Ising model on the garnet lattice, with J₁, J₂ and J₄

The infinite garnet lattice has sites (0,2,−3), (−1,0,−2), (3,0,−2), (0,−2,−1), (2,−3,0), (−2,−1,0), (2,1,0), (−2,3,0), (0,2,1), (−3,0,2), (1,0,2), (0,−2,3), repeated with periods (4,4,4), (4,−4,4) and (−4,4,4), with metric R² = x² + y² + z². Each site has a spin σ = ±1, and H = Σ J σᵢσⱼ, counting each pair once, with couplings labelled by symmetry class.

class | R² | example | pairs per site
1 | 6 | (2,1,0) to (0,2,1) | 2
2 | 14 | (−2,−1,0) to (0,2,1) | 4
4 | 20 | (−2,−1,0) to (2,1,0), ends share no class-1 neighbours | 2

Bound the ground-state energy per site, E₀, for (J₁, J₂, J₄) = (5, 2, 1), (10, −5, −3), (3, −1, 1) and (2, 1, −1).

With spatial averages C = ⟨σᵢσⱼ⟩, the energy per site is E = 2J₁C₁ + 4J₂C₂ + 2J₄C₄. An inequality that holds in every state of a small cluster can be averaged over all the cluster's symmetry images. That makes it a linear constraint on these moments in any configuration, periodic or not. Below, a, b, c, … are the values on a cluster's sites, in order, and brackets give the classes of their pairs. Each step adds a constraint that the last optimum violates, and minimizes E again. The steps were picked from a wider search, with the final certificate known.

For (5, 2, 1), E = 10C₁ + 8C₂ + 2C₄. Term by term, E ≥ −20 at the moments (C₁, C₂, C₄) = (−1, −1, −1).
On the triangle a (−2,−1,0), b (0,2,1), c (1,0,2) [bc in class 1; ab, ac in 2], ⟨(a+b+c)²⟩ = 3 + 2C₁ + 4C₂ ≥ 1, as the sum is odd, so L₁ = 1 + C₁ + 2C₂ ≥ 0. It was −2 at the last optimum; now linear programming gives E ≥ −12 at (−1, 0, −1).
On the equilateral triangle a (2,1,0), b (0,2,1), c (1,0,2) [all pairs in class 1], (a+b+c)² ≥ 1 gives L₂ = 1 + 3C₁ ≥ 0. It was −2; now E ≥ −8 at (−1/3, −1/3, −1).
On (−2,−1,0), (2,1,0), (1,0,2) [bc in 1; ac in 2; ab in 4], (a+b+c)² ≥ 1 gives L₃ = 1 + C₁ + C₂ + C₄ ≥ 0. It was −2/3; now E ≥ −20/3 at (−1/3, −1/3, −1/3).
On a (−1,0,−2), b (−2,−1,0), c (2,1,0), d (0,2,1), e (1,0,2) [ab, cd, ce, de in 1; ac, ad, bd, be in 2; ae, bc in 4], ⟨(a+b+c+d+e)²⟩ = 5 + 8C₁ + 8C₂ + 4C₄ ≥ 1, so L₄ = 1 + 2C₁ + 2C₂ + C₄ ≥ 0. It was −2/3; now E ≥ −16/3 at (−1/3, −1/3, 1/3).
The certificate is E + 16/3 = 2L₁ + (4/3)L₂ + 2L₄, in which no term is negative. From above, a search of periodic cells suggests σ = −1 only where z ≡ 2, 3 mod 4 (12-site cell). Per cell 16 of 24, 32 of 48 and 8 of 24 pairs are antiparallel, which matches the optimum, so E₀ = −16/3.
Relative to the ordering energy (a uniformly random configuration’s energy minus this one’s), 16/3, the gap went 275%, 125%, 50%, 25%, 0, and dropping one constraint reopens it to 25% (L₁), 50% (L₂) or 25% (L₄). For general couplings the multipliers are 2J₂ − 2J₄ on L₁, (2J₁ − 2J₂ − 2J₄)/3 on L₂ and 2J₄ on L₄. Varying J₄ alone, the proof holds for 0 ≤ J₄ ≤ 2. Below 0 the structure is beaten by σ = −1 only at (0,−2,−1), (−2,−1,0), (2,1,0), (0,2,1), (0,−2,3), (0,2,5), with periods (4,4,4), (4,−4,4), (−4,4,4) (12-site cell), with moments (−1/3, −1/3, 1). Above 2 it is beaten by σ = −1 only where 3x + z ≡ 1, 2, 3 mod 8 (12-site cell), with moments (−1/3, 1/3, −1).

For (10, −5, −3), E = 20C₁ − 20C₂ − 6C₄. With L₁ to L₄, E ≥ −98/3 at (−1/3, 1, 1).
On the sites of L₁, (b+c−a)² ≥ 1 gives L₅ = 1 + C₁ − 2C₂ ≥ 0. It was −4/3; now E ≥ −58/3 at (−1/3, 1/3, 1).
On the sites of L₃, (b+c−a)² ≥ 1 gives L₆ = 1 + C₁ − C₂ − C₄ ≥ 0. It was −2/3; now E ≥ −46/3 at (−1/3, 1/3, 1/3).
On the sites of L₄, ⟨(c+d+e−a−b)²⟩ = 5 + 8C₁ − 8C₂ − 4C₄ ≥ 1, so L₇ = 1 + 2C₁ − 2C₂ − C₄ ≥ 0. It was −2/3; now E ≥ −34/3 at (−1/3, 1/3, −1/3).
The certificate is E + 34/3 = (4/3)L₂ + 4L₅ + 6L₇. Take σ = +1 only where 3x + z ≡ 5, 7 mod 8 (12-site cell). Per cell 16 of 24, 16 of 48 and 16 of 24 pairs are antiparallel, which matches the optimum, so E₀ = −34/3.
Relative to the ordering energy, 34/3, the gap went 188%, 71%, 35%, 0, and dropping one constraint reopens it to 5.9% (L₂), 24% (L₅) or 35% (L₇). As C₄ = −1/3 + (1/3)L₂ + L₅ − L₇, any configuration within ε of E₀ has −1/3 − (1/6)ε ≤ C₄ ≤ −1/3 + (1/4)ε.

For (3, −1, 1), E = 6C₁ − 4C₂ + 2C₄. With L₁ to L₇, E ≥ −16/3 at (−1/3, 1/3, −1).
The certificate is E + 16/3 = (4/3)L₂ + 2L₅ + 2(1 + C₄). Take σ = −1 only where 3x + z ≡ 1, 2, 3 mod 8 (12-site cell). Per cell 16 of 24, 16 of 48 and 24 of 24 pairs are antiparallel, which matches the optimum, so E₀ = −16/3.
Relative to the ordering energy, 16/3, dropping one constraint reopens the gap to 25% (L₅). Dropping just L₂ costs nothing. For general couplings the multipliers are (2J₁ + 2J₂)/3 on L₂, −2J₂ on L₅ and 2J₄ on (1 + C₄). Varying J₂ alone, the proof holds for −3 ≤ J₂ ≤ 0.

For (2, 1, −1), E = 4C₁ + 4C₂ − 2C₄. With L₁ to L₇, E ≥ −14/3 at (−1/3, −1/3, 1).
The certificate is E + 14/3 = 2L₁ + (2/3)L₂ + 2(1 − C₄). Take σ = −1 only at (0,−2,−1), (−2,−1,0), (2,1,0), (0,2,1), (0,−2,3), (0,2,5), with periods (4,4,4), (4,−4,4), (−4,4,4) (12-site cell). Per cell 16 of 24, 32 of 48 and 0 of 24 pairs are antiparallel, which matches the optimum, so E₀ = −14/3.
Relative to the ordering energy, 14/3, dropping one constraint reopens the gap to 29% (L₁). Dropping just L₂ costs nothing. As C₂ = −1/3 + (1/2)L₁ − (1/6)L₂, any configuration within ε of E₀ has −1/3 − (1/4)ε ≤ C₂ ≤ −1/3 + (1/4)ε.

The searches whose results were kept took 0.8 s.